Ground-state bootstrap of three planar rotors with cosine coupling

The angles φⱼ have period 2π, and nⱼ = −i ∂/∂φⱼ has no cut-off. H = 2n₁² + n₂² + n₃² + V, with
  V = cos φ₁ + cos φ₂ + cos φ₃ − 2 cos(φ₁ + φ₂) − cos(φ₁ − φ₃).
Bound the ground energy E₀ on both sides.

Bounds, including derived ones, are rounded outwards (lower ones down, upper ones up). Gaps and growth factors come from the printed numbers.

The ground state is invariant under (φ₁, φ₂, φ₃) → (−φ₁, −φ₂, −φ₃). For an angle θ, write i[H, θ] = 2κm with [θ, m] = i, and V′ = i[m, V]. The stationarity of m sin tθ is the recursion 2κt⟨m cos tθ m⟩ = ⟨V′ sin tθ⟩ − ½κt³⟨cos tθ⟩. For instance, at t = 1:
  θ = φ₁ + φ₂: κ = 3, m = (2n₁ + n₂)/3, V′ = (−2 sin φ₁ − sin φ₂ + 6 sin(φ₁ + φ₂) + 2 sin(φ₁ − φ₃))/3
    ⟨m cos θ m⟩ = (6 − ⟨cos φ₁⟩ − 2⟨cos φ₂⟩ − 9⟨cos(φ₁ + φ₂)⟩ + 2⟨cos(φ₂ + φ₃)⟩ + 2⟨cos(2φ₁ + φ₂)⟩ + ⟨cos(φ₁ + 2φ₂)⟩ − 6⟨cos(2φ₁ + 2φ₂)⟩ − 2⟨cos(2φ₁ + φ₂ − φ₃)⟩)/36
  θ = φ₁: κ = 2, m = n₁, V′ = −sin φ₁ + 2 sin(φ₁ + φ₂) + sin(φ₁ − φ₃)
    ⟨m cos θ m⟩ = −0.125 − 0.25⟨cos φ₁⟩ + 0.25⟨cos φ₂⟩ + 0.125⟨cos φ₃⟩ + 0.125⟨cos 2φ₁⟩ − 0.25⟨cos(2φ₁ + φ₂)⟩ − 0.125⟨cos(2φ₁ − φ₃)⟩
  θ = φ₁ − φ₃: κ = 3, m = (2n₁ − n₃)/3, V′ = (−2 sin φ₁ + sin φ₃ + 4 sin(φ₁ + φ₂) + 3 sin(φ₁ − φ₃))/3
    ⟨m cos θ m⟩ = (3 − ⟨cos φ₁⟩ − 2⟨cos φ₃⟩ − 9⟨cos(φ₁ − φ₃)⟩ + 4⟨cos(φ₂ + φ₃)⟩ + 2⟨cos(2φ₁ − φ₃)⟩ + ⟨cos(φ₁ − 2φ₃)⟩ − 4⟨cos(2φ₁ + φ₂ − φ₃)⟩ − 3⟨cos(2φ₁ − 2φ₃)⟩)/36

For a real periodic F, H is the local energy ε = (H exp F)/exp F plus a positive form in the operators ∂ⱼ − ∂ⱼF. Take
  F = −0.37 cos φ₁ − 0.63 cos φ₂ − 0.62 cos φ₃ + 0.31 cos(φ₁ + φ₂) + 0.16 cos(φ₁ − φ₃)
  ∂₁F = 0.37 sin φ₁ − 0.31 sin(φ₁ + φ₂) − 0.16 sin(φ₁ − φ₃)
  ∂₂F = 0.63 sin φ₂ − 0.31 sin(φ₁ + φ₂)
  ∂₃F = 0.62 sin φ₃ + 0.16 sin(φ₁ − φ₃)
  ε = −0.7101 + 0.5545 cos φ₁ + 0.5994 cos φ₂ + 0.4984 cos φ₃ + 0.1369 cos 2φ₁ − 1.07 cos(φ₁ + φ₂) − 0.52 cos(φ₁ − φ₃) + 0.19845 cos 2φ₂ − 0.0992 cos(φ₂ + φ₃) + 0.1922 cos 2φ₃ − 0.2294 cos(2φ₁ + φ₂) − 0.1184 cos(2φ₁ − φ₃) − 0.1953 cos(φ₁ + 2φ₂) − 0.0992 cos(φ₁ − 2φ₃) + 0.14415 cos(2φ₁ + 2φ₂) + 0.0992 cos(2φ₁ + φ₂ − φ₃) + 0.0384 cos(2φ₁ − 2φ₃)
A sum of squares proves ε ≥ −2.93, so E₀ ≥ −2.93.

At level L, an operator O combines products of up to L of V's exponentials, and of up to L − 1 with one nⱼ. Every state has ⟨O†O⟩ ≥ 0, and the ground state is stationary and has ⟨O†[H, O]⟩ ≥ 0 too. The least and greatest ⟨H⟩ that they allow bound E₀, by exactly checked semidefinite duals. The gap is from the lower bound to the best trial energy, relative to the energy gained from V, −E₀ ≈ 2.38.

L | operators | lower, from ⟨O†O⟩ alone | lower | upper | gap | seconds
1 | 14 | −2.84 | −2.72 | none | 0.14 | 0.1
2 | 78 | −2.431 | −2.3896 | −1.21 | 0.0030 | 12

Trial states give E₀ ≤ −2.24 (a product state) and E₀ ≤ −2.3824 (all |nⱼ| ≤ 9). With constraints left out at level 2:

restriction | lower | distance from the best trial energy grows by
⟨O†[H, O]⟩ ≥ 0 only at level 1, stationarity kept | −2.427 | ×6.2
no new operator uses φ₁ | −2.405 | ×3.1
no new operator uses φ₁ − φ₃ | −2.396 | ×1.9

The constraints bound other means too. The last two columns are uncertified.

mean of | certified at level 2, with ⟨H⟩ ≤ the trial energy | an optimum of ⟨O†O⟩ ≥ 0 at level 1 | product state
cos(φ₁ + φ₂) | [0.612, 0.637] | 0.65 | 0.55
cos(φ₁ − φ₃) | [0.538, 0.570] | 0.58 | 0.51
cos φ₁ | [−0.692, −0.664] | −0.68 | −0.71
cos φ₂ | [−0.745, −0.723] | −0.74 | −0.77

O = −0.4 sin φ₁ + 0.9 sin φ₂ − sin φ₃ has zero mean, ⟨O[H, O]⟩ ≤ 1.363 and ⟨O²⟩ ≥ 0.89, so E₁ − E₀ ≤ 1.532 (diagonalization gives 1.334). Second-order perturbation theory gives −2.083, which is provably too high. The harmonic approximation min V + ½Σω, with min V ≈ −6 and ω ≈ 1.53, 2.16, 4.36, gives −1.975, which is provably too high.